Classical Heisenberg spins on the stacked triangular lattice, with J₁, J₂ and J₃

The infinite stacked triangular lattice consists of the integer points (x, y, z), with metric R² = x² + xy + y² + 2z². Each site has a classical unit vector S in three dimensions, and H = Σ J Sᵢ·Sⱼ, counting each pair once, with couplings labelled by symmetry class.

class | R² | example | pairs per site
1 | 1 | (0,0,0) to (1,0,0) | 3
2 | 2 | (0,0,0) to (0,0,1) | 1
3 | 3 | (0,0,0) to (1,0,1), Δz = ±1 | 6

Bound the ground-state energy per site, E₀, for (J₁, J₂, J₃) = (6, 4, 1), (−3, 1, −1), (−5, −1, 1) and (3, 1, 1).

The Luttinger–Tisza method relaxes |S| = 1 on every site to ⟨|S|²⟩ = 1 on average. The energy is then a quadratic form in Fourier modes, so E₀ ≥ min λ(k), where λ is Λ = ½ Σ J e^(ik·r), summed over the separations r. Here k·r = ux + vy + wz.
Λ = J₁(cos u + cos(u−v) + cos v) + J₂ cos w + 2J₃(cos u cos w + cos u cos v cos w + sin u sin v cos w + cos v cos w)

Symmetric points of the zone give:
k₁ = (0°, 0°, 0°): 3J₁ + J₂ + 6J₃
k₂ = (180°, 0°, 0°): J₂ − J₁ − 2J₃
k₃ = (0°, 0°, 180°): 3J₁ − J₂ − 6J₃
k₄ = (−120°, 120°, 0°): (2J₂ − 3J₁ − 6J₃)/2
k₅ = (180°, 0°, 180°): 2J₃ − J₁ − J₂
k₆ = (−120°, 120°, 180°): (6J₃ − 3J₁ − 2J₂)/2

For (6, 4, 1), in terms of each class's mean C = ⟨Sᵢ·Sⱼ⟩, the energy per site is E = 18C₁ + 4C₂ + 6C₃ ≥ −28. A squared sum of the spins a, b, c, … of a cluster is never negative, and averaging it over the cluster's symmetry images constrains these means. Brackets give the classes of its pairs.
On the equilateral triangle a (0,0,0), b (1,0,0), c (0,1,0) [all pairs in class 1], ⟨|a + b + c|²⟩ = 3 + 6C₁, so L₁ = 1 + 2C₁ ≥ 0.
On the 5-site cluster a (0,0,0), b (1,0,0), c (0,1,0), d (0,0,1), e (1,0,1) [ab, ac, bc, de in class 1; ad, be in 2; ae, bd, cd, ce in 3], L₂ = ⟨|2a + 2b + c + d + e|²⟩ = 11 + 18C₁ + 8C₂ + 12C₃ ≥ 0. So E + 10 = (9/2)L₁ + (1/2)L₂ ≥ 0.
In floating point, λ = 28, −4, 8, −8, −8, −10 at the symmetric points. The least found is −10, at k₆.
Coplanar spins at azimuth k·r on the site at r, with k = (120°, −120°, 180°), all at polar angle 90° (as whenever none is given), have C = (−1/2, −1, 1/2) and E = −10. So E₀ = −10. Relative to the size of the upper bound, the gaps were 180% (bonds) and 0 (squares). The lower bound used only ⟨|S|²⟩ = 1, so it holds for every mode. The uniform mode has eigenvalue 28, so at magnetization M, E ≥ −10 + 38M², and a field h ≥ 76, which adds −hM, saturates the spins.

For (−3, 1, −1), E = −9C₁ + C₂ − 6C₃ ≥ −16.
On (0,0,0), (1,0,0), (0,0,1) [ab in 1; ac in 2; bc in 3], ⟨|a − 2b + c|²⟩ = 6 − 4C₁ + 2C₂ − 4C₃, so L₃ = 3 − 2C₁ + C₂ − 2C₃ ≥ 0. So E + 14 = L₃ + 7(1 − C₁) + 4(1 − C₃) ≥ 0.
Here λ = −14, 6, −4, 17/2, 0, 1/2 at the symmetric points. The least found is −14, at k₁.
Collinear spins with k = (0°, 0°, 0°) have C = (1, 1, 1) and E = −14. So E₀ = −14. The gaps were 14% (bonds) and 0 (squares).

For (−5, −1, 1), E = −15C₁ − C₂ + 6C₃ ≥ −22.
On the sites of L₃, ⟨|2b + c − a|²⟩ = 6 − 4C₁ − 2C₂ + 4C₃, so L₄ = 3 − 2C₁ − C₂ + 2C₃ ≥ 0. So E + 20 = L₄ + 13(1 − C₁) + 4(1 + C₃) ≥ 0.
Here λ = −10, 2, −20, 7/2, 8, 23/2 at the symmetric points. The least found is −20, at k₃.
Collinear spins with k = (0°, 0°, 180°) have C = (1, −1, −1) and E = −20. So E₀ = −20. The gaps were 10% (bonds) and 0 (squares).

For (3, 1, 1), E = 9C₁ + C₂ + 6C₃ ≥ −16.
On (0,0,0), (0,1,0), (1,0,1) [ab in 1; ac, bc in 3], L₅ = ⟨|a + b + c|²⟩ = 3 + 2C₁ + 4C₃ ≥ 0.
On the tetrahedron a (0,0,0), b (1,0,0), c (0,1,0), d (0,0,1) [ab, ac, bc in 1; ad in 2; bd, cd in 3], ⟨|a + 2b + 2c + d|²⟩ = 10 + 16C₁ + 2C₂ + 8C₃, so L₆ = 5 + 8C₁ + C₂ + 4C₃ ≥ 0. So E + 13/2 = (1/2)L₅ + L₆ ≥ 0.
Here λ = 16, −4, 2, −13/2, −2, −5/2 at the symmetric points. The least found is −13/2, at k₄.
Coplanar spins with k = (120°, −120°, 0°) have C = (−1/2, 1, −1/2) and E = −13/2. So E₀ = −13/2. The gaps were 146% (bonds) and 0 (squares).